A moment bootstrap for the Hubbard model on the orthogonal-dimer chain at n = 1

Spin-½ electrons move on an infinite one-dimensional lattice with sites A, B, C and D in each cell. Each cell's bonds, with the far end's cell offset in brackets, are of three types:
  α (sides): A–B, A–C, B–D, C–D, with t = 1
  β (dimers): B–C, with t = 0.5
  γ (dimers): D–A(1), with t = 0.5
Each site has three bonds.

  H = −Σ_bonds t T_ij + Σ_sites U d_i,

with T_ij = Σ_σ (c†_iσ c_jσ + h.c.), n_i = n_i↑ + n_i↓ and d_i = n_i↑ n_i↓. Here U = 6. There is n = 1 electron per site, and e is the ground-state energy per site. Which families of operators raise the lower bound on e most?

Bounds on e are rounded outwards (lower ones down, upper ones up). Gaps and percentages come from the rounded bounds.

For any operators O_a, the matrix ⟨O_a† O_b⟩ is positive semidefinite. The expectation values (moments) of a ground state averaged over the symmetries of H obey this. So the least energy of all symmetric moments that do, and that have the given density, is a lower bound, which a sum of squares certifies. Sites are named by position, so B1 is site B of cell 1. The equations of motion
  [c↑(A1), H] = −0.5 c↑(D0) + 6 n↓(A1) c↑(A1) − [c↑(B1) + c↑(C1)],
  [c↑(B0), H] = −[c↑(A0) + c↑(D0)] + 6 n↓(B0) c↑(B0) − 0.5 c↑(C0)
suggest which O to try.

Positive density matrices on single bonds, kept throughout, give e ≥ −1.41548. At that optimum the amplitudes g = ⟨c†_i↑ c_j↑⟩ around site A have Σg² = 3 × 0.4287² ≈ 0.551, above Pauli's limit ⟨n↑⟩(1 − ⟨n↑⟩) = 0.500 × 0.500 ≈ 0.250. Operators are taken from windows: those of radius 0 to 5, counted in bonds, around the site A0 hold 1, 4, 7, 9, 12 and 15 sites. Taking as O every c_i and c†_i in the largest window gives −0.95568. That optimum has Σg² = 3 × 0.232² ≈ 0.161. The site is empty, spin up, spin down or doubly occupied with probabilities 0.0284, 0.4716, 0.4716 and 0.0284, for which Cauchy–Schwarz allows 0.4716(√0.0284 + √0.0284)² ≈ 0.054, so no state has these moments. Adding b_iσ = (2n_i,−σ − 1)c_iσ gives −0.50461. With windows of radius 0, 1, 2, 3 and 5 this bound is −1.41548, −0.68333, −0.50814, −0.50483 and −0.50461.

Upper bounds come from trial states. Uncorrelated sites, filled at random so as to minimize just the on-site terms, have energy 0. A Hartree–Fock state in a doubled cell (local spins up to 0.45, hardly any net spin) gives e ≤ −0.33531. Matrix-product states of bond dimension 16 and 40 give e ≤ −0.42167 and −0.42171. A gap is the distance from a lower bound to −0.42171, relative to the energy 0.42171 gained over the uncorrelated sites.

Each round now tries every remaining family and keeps the best. One-site operators fill the window of radius 2, and the others that of radius 1, which has 4 bonds. Here a pair i, j is a bond; a triple i, j, k is any three connected sites; l is two bonds from i; ñ_i = n_i − 1; S is the spin. Adjoints and all spin components are included. The 3-site ρ is the density matrix of the sites A0 B0 C0, A0 B0 D0 and B0 D0 A1. A ground state also has ⟨[H, O]⟩ = 0, which is tried for number-conserving O of low degree whose equation needs no new moments. Each entry is the rise of the rounded lower bound, in percent of the distance 0.08290 from −0.50461 to the upper bound, and 0 stands for anything under 0.05.
family | new moments at first | round 1 | round 2 | round 3 | round 4 | round 5 | round 6
{n_i, n_i², S_i, c†_i c_j} | 64 | 18.9 | 0 | 0 | 0 | 0 | 0
{c_i c_i, c_i c_j} | 23 | 0.6 | 0 | 0 | 0 | 0 | 0
ñ_i c_j | 96 | 15.4 | 1.5 | 1.6 | 1.7 | 1.2 | 0.4
S_i c_j | 99 | 77.0 | kept | kept | kept | kept | kept
c†_i c_j c_j | 98 | 8.0 | 2.8 | 1.5 | 1.7 | 1.5 | kept
S_i S_j | 6 | 0.1 | 0 | 0 | 0 | 0 | 0
S_i b_j | 99 | 56.6 | 5.8 | kept | kept | kept | kept
c†_i c_j c_k | 269 | 12.5 | 3.2 | 2.4 | 1.2 | 1.0 | 0.7
c_i c_l | 4 | 0 | 0 | 0 | 0 | 0 | 0
S_i c_l | 58 | 1.1 | 5.7 | 4.4 | kept | kept | kept
3-site ρ | 163 | 36.7 | 4.7 | 3.7 | 2.1 | kept | kept
⟨[H, O]⟩ = 0 | 0 | 0.1 | 3.1 | 1.0 | 0 | 0.4 | 0.4
Once S_i c_j is in, the gain from S_i c_l grows from 1.1% to 5.7%. Once S_i c_j is in, the gain from ⟨[H, O]⟩ = 0 grows from 0.1% to 3.1%. Most of what S_i b_j offered in round 1 is also supplied by S_i c_j. Most of what 3-site ρ offered in round 1 is also supplied by S_i c_j.

In the ladder each row adds to those above it. The last columns are some uncertified means at one optimum. Sums and limits use their unrounded values.
added | moments | largest matrix | seconds for this solve alone | lower bound | gap | d_i on A and D | d_i on B and C | T_ij on α | S_i·S_j on β | S_i·S_j on γ | Σg² | its Cauchy–Schwarz limit
bonds only | 30 | 4 | <0.1 | −1.41548 | 236% | 0.121 | 0.121 | 1.715 | −0.568 | −0.568 | 0.551 | 0.184
c_i | 50 | 15 | <0.1 | −0.95568 | 127% | 0.028 | 0.028 | 0.926 | −0.615 | −0.707 | 0.161 | 0.054
b_i | 99 | 30 | <0.1 | −0.50461 | 20% | 0.049 | 0.058 | 0.723 | −0.582 | −0.425 | 0.078 | 0.086
S_i c_j | 198 | 38 | 0.1 | −0.44075 | 4.5% | 0.050 | 0.057 | 0.700 | 0.177 | −0.232 | 0.072 | 0.098
S_i b_j | 299 | 46 | 0.2 | −0.43596 | 3.4% | 0.049 | 0.057 | 0.702 | 0.198 | −0.212 | 0.070 | 0.097
S_i c_l | 361 | 50 | 0.2 | −0.43229 | 2.5% | 0.048 | 0.057 | 0.701 | 0.196 | −0.166 | 0.068 | 0.097
3-site ρ | 470 | 50 | 0.4 | −0.43053 | 2.1% | 0.048 | 0.056 | 0.699 | 0.197 | −0.157 | 0.068 | 0.096
c†_i c_j c_j | 552 | 58 | 0.5 | −0.42927 | 1.8% | 0.048 | 0.056 | 0.696 | 0.199 | −0.160 | 0.067 | 0.095
c†_i c_j c_k | 800 | 76 | 1 | −0.42870 | 1.7% | 0.047 | 0.056 | 0.695 | 0.199 | −0.158 | 0.067 | 0.095
all the others at once | 925 | 84 | 1 | −0.42762 | 1.4% | 0.048 | 0.056 | 0.696 | 0.199 | −0.153 | 0.067 | 0.096
A spin with three neighbours has Σ_j S_i·S_j ≥ −1.25. In the row 'b_i', site A holds a spin with probability 0.904, which allows −1.130, yet the sum is −1.530. The later rows respect this to 0.01 at that site.

From the bound −0.42870 after round 6, leaving out c_i costs 0.06906; b_i costs 0.02899; S_i c_j costs 0.00692; S_i b_j costs 0.00298; S_i c_l costs 0.00202; 3-site ρ costs 0.00106; c†_i c_j c_j costs 0.00099; c†_i c_j c_k costs 0.00057.

The gap 0.00591 of the best bound splits among the terms of H by the difference of their uncertified means:
term | coefficient per site | mean in the bound | in the best trial state | part of the gap
d_i on A and D | 3 | 0.04803 | 0.04514 | −0.00867
d_i on B and C | 3 | 0.05555 | 0.05416 | −0.00417
T_ij on α bonds | −1 | 0.69634 | 0.69146 | 0.00488
T_ij on β bonds | −0.125 | 0.02682 | 0.02419 | 0.00033
T_ij on γ bonds | −0.125 | 0.30936 | 0.20107 | 0.01354

Result: −0.42762 ≤ e ≤ −0.42171, a gap of 1.4%. The best mean-field energy found, −0.33531, is too high by 0.08640 to 0.09231.